First hole band in a continuum model of MoSe₂/WS₂ at 2°

Take a moiré period of 6.2 nm and a mass of 0.6 mₑ, rounded so that a wave p = (h, j), in reciprocal vectors 60° apart, costs 87|p|² = 87(h² + hj + j²) meV. Summing over g = (1, 0), (−1, 1), (0, −1), and with illustrative couplings, one valley's holes see −30 Σ cos(g·r + 140°). K is (1/3, 1/3). With bands E₁(k) ≤ E₂(k) ≤ …, bound the first one's width W and the gap Δ = min E₂ − max E₁.

Bounds not marked as approximate are rounded outwards (lower ones down, upper ones up), scaled squared distances up and margins down. Percentages and bounds on W and Δ come from the printed numbers.

The potential is at least −84.6, so H ≥ 87|p|² − 84.6. Using that on the waves beyond a cutoff, in the Schur complement, gives a lower matrix to set against Ritz's. At Γ and ±K, combine each wave with its turns by 120°, which takes (1, 0) to (−1, 1), and by 240°, weighted by 1, ωᵐ and ω²ᵐ, with ω = exp(2πi/3). H conserves this rotation index m, and the waves with |p|² ≤ 1/3 give these small matrices:

k | m | diagonal entry | lowest level ≤ | with more waves
Γ | 0 | 0 | 0 | [−17.04, −17.03]
Γ | 1 | – | – | [67.92, 67.93]
Γ | 2 | – | – | [67.92, 67.93]
K | 0 | 29 − 30 cos 140° ≈ 51.981 | 51.99 | [41.59, 41.60]
K | 1 | 29 − 30 cos 260° ≈ 34.21 | 34.21 | [30.68, 30.69]
K | 2 | 29 − 30 cos 20° ≈ 0.81 | 0.81 | [−8.88, −8.87]

Time reversal gives −K the levels of K, with m = 1 and 2 exchanged. In the whole zone |k| ≤ 1/√3, and one lower matrix serves for all levels below 68 if the omitted waves lie higher:

waves | omitted waves at least | upper − lower for E₁ and E₂ at the corners
13 | 87(√4 − 1/√3)² − 84.6 ≈ 91 | up to about 14
19 | 87(√7 − 1/√3)² − 84.6 ≈ 288 | up to about 0.10
37 | 87(√12 − 1/√3)² − 84.6 ≈ 640 | up to about 0.00018

The symmetry k → −k, the rotations and a mirror with complex conjugation leave 1/12 of the zone, a triangle with corners Γ = (0, 0), M = (1/2, 0) and K = (1/3, 1/3). Cut it into cells, and let μ ≤ E₁ be the lower matrix's least eigenvalue. For any point c, μ − 87|k − c|² is concave in k, so its least value at the corners bounds the whole cell. With rounded entries, four triangles give E₁ ≥ −17.36:

corners | μ there | c | 87 × squared distance to c | least difference
Γ, (1/4, 0), (1/12, 1/12) | −17.04, −14.01, −15.96 | (0.06, 0) | 0.32, 3.15, 0.83 | −17.36
(1/12, 1/12), (1/4, 0), (1/6, 1/6) | −15.96, −14.01, −13.13 | (1/12, 1/12) | 0, 1.82, 1.82 | −15.96
(1/6, 1/6), M, K | −13.13, −9.96, −8.88 | (0.26, 0.14) | 0.61, 3.80, 4.96 | −13.84
(1/4, 0), M, (1/6, 1/6) | −14.01, −9.96, −13.13 | (0.26, 0.04) | 0.19, 4.32, 1.13 | −14.28

From above, freeze each cell's lowest state at its centre. Its energy is convex in k, so the corners prove E₁ ≤ −5.58, as the worst cell keeps the better bound that the same test gave on a larger cell, from which it was cut:

corners | frozen state's energy there | bound kept from a larger cell
Γ, (1/4, 0), (1/6, 1/6) | −15.81, −13.55, −12.26 | –
(1/6, 1/6), (1/3, 1/12), K | −11.31, −10.47, −4.80 | −5.58 on (1/6, 1/6), M, K
(1/4, 0), M, (1/6, 1/6) | −13.22, −6.03, −12.11 | –
(1/3, 1/12), M, K | −9.81, −8.70, −5.92 | –

E₂ is bounded from below like E₁, after adding to the lower matrix a large multiple of the projector on the centre's lowest state, which has rank one. Conversely, E₁ ≤ −17.03558 at Γ, E₁ ≥ −8.87918 at K and E₂ ≤ 28.38611 at M, so Δ ≤ 37.26529 and W ≥ 8.15640. The slack is the distance to that, as a share of it. Now bisect the worst cell repeatedly, each half keeping its parent's bound if that is better. Here the corner values and distances aren't rounded.

triangles, at most | min E₁ ≥ | max E₁ ≤ | min E₂ ≥ | W ≤ | slack | time
4 | −17.31 | −5.58 | 26.09 | 11.73 | 44% | 0.1 s
16 | −17.04 | −8.73 | 28.34 | 8.31 | 1.9% | 0.4 s
64 | −17.03564 | −8.87903 | 28.38599 | 8.15661 | 0.0026% | 1.2 s

So 8.15640 ≤ W ≤ 8.15661 and 37.26502 ≤ Δ ≤ 37.26529 meV. The band is isolated, with Δ/W ≥ 4.5, and has m = 0, 2 and 1 at Γ, K and −K.

As the amplitude varies from its 30 meV, these are the lowest state's m and the least margin by which it lies below the next:

amplitude | Γ | K | −K
2 | 0, by 85 | 2, by 2.2 | 1, by 2.2
6 | 0, by 81 | 2, by 7.0 | 1, by 7.0
20 | 0, by 78 | 2, by 25 | 1, by 25
60 | 0, by 102 | 2, by 81 | 1, by 81